Saturation field of competing exchange on the ruby lattice, J = (1, −1)

Spins 1/2 sit on the infinite ruby lattice (3.4.6.4). Its 2D cell has six sites (A1 to A6), and A4(0,1) is A4 shifted by (0,1) cells. Each cell's twelve bonds form two symmetry classes:
class 1, J₁ = 1: A1–A3, A1–A6, A2–A4, A2–A5, A3–A6, A4–A5 (making triangles)
class 2, J₂ = −1: A1–A2, A1–A4(0,1), A2–A3(−1,0), A3–A5(0,1), A4–A6(−1,0), A5–A6 (making hexagons)
H = Σ J Sᵢ·Sⱼ − h Σ Sᶻᵢ counts each bond once, with ħ = 1. Bound h*, the least h at which the fully polarized state is a ground state.

Bounds are rounded outwards (lower ones down, upper ones up), and a tiny safety margin can shift even round values. Gaps come from the printed bounds.

Let p₁, p₂ average the singlet projector Π = 1/4 − S·S by class, and n average ν = 1/2 − Sᶻ. A cell's energy exceeds the polarized state's by −6p₁ + 6p₂ + 6hn. Since 0 ≤ Πᵢⱼ ≤ νᵢ + νⱼ, and the antiferromagnetic couplings sum to 2 at A1, h* ≤ 2.

Give a magnon, or one flipped spin, the amplitudes u = −5, −7, −5, 5, 5, 7 on A1, A2, A3, A4, A5, A6, changing sign with each step along the second axis. A bond's Π is then (Δu)²/2, and by class Σ(Δu)² is 4 × 12² = 576 and 4 × 2² = 16. So h* ≥ (576 − 16)/(2 × 198) = 140/99 > 1.414.

This optimized state lies below the polarized one for h under its entry, by interval arithmetic.
state | h* ≥
one magnon, with Bloch phases (120°, −120°) per cell | 1.499
A search for compact bound states of two, three or four magnons found none that beats one magnon.

Spread the coefficients of −6p₁ + 6p₂ + 6hn over a cluster to make an operator W, perhaps with added terms whose weights cancel over equivalent places. If W ≥ 0, then summing its symmetry copies shows that no state lies below the polarized one, so h* ≤ h. Here is one of 12 clusters tried with tuned weights, the best trade-off of bound and simplicity in its size range:
I, A1 with its four neighbours: A1, A3, A6, A2, A4(0,1)
The table has the best h at which a search by Newton's method certified each, to 0.001, with the number of free weights in brackets.
cluster | sites | equal weights | tuned weights | added pair terms | added three-site terms | gap relative to 1.499 | seconds
I | 5 | 2.501 | 1.501 (3) | 1.501 (5) | 1.501 (6) | 0.13% | 0.4

At h = 1.51, number the sites of I from 1 to 5 and share out these weights evenly:
Π, class 1, total −6: −4 over 1–2, 1–3; −2 over 2–3
Π, class 2, total 6: 6 over 1–4, 1–5
ν, total 9.06: 3 over 1; 6.06 over 2, 3; 0 over 4, 5
With 1 to 5 flipped spins, W's lowest levels are 0.0042, 0.18, 0.47, 3.0, 9.1. Interval Cholesky factorization proves W ≥ 0.0042 outside the polarized state, where it vanishes, so h* ≤ 1.51. The table's 1.501 comes from a separate certificate at that h, with the weights tuned to seven decimals.

The best upper bound is the table's entry for I with tuned weights, whose certificate isn't printed. So 1.499 ≤ h* ≤ 1.501. The two sides are only 0.002 apart.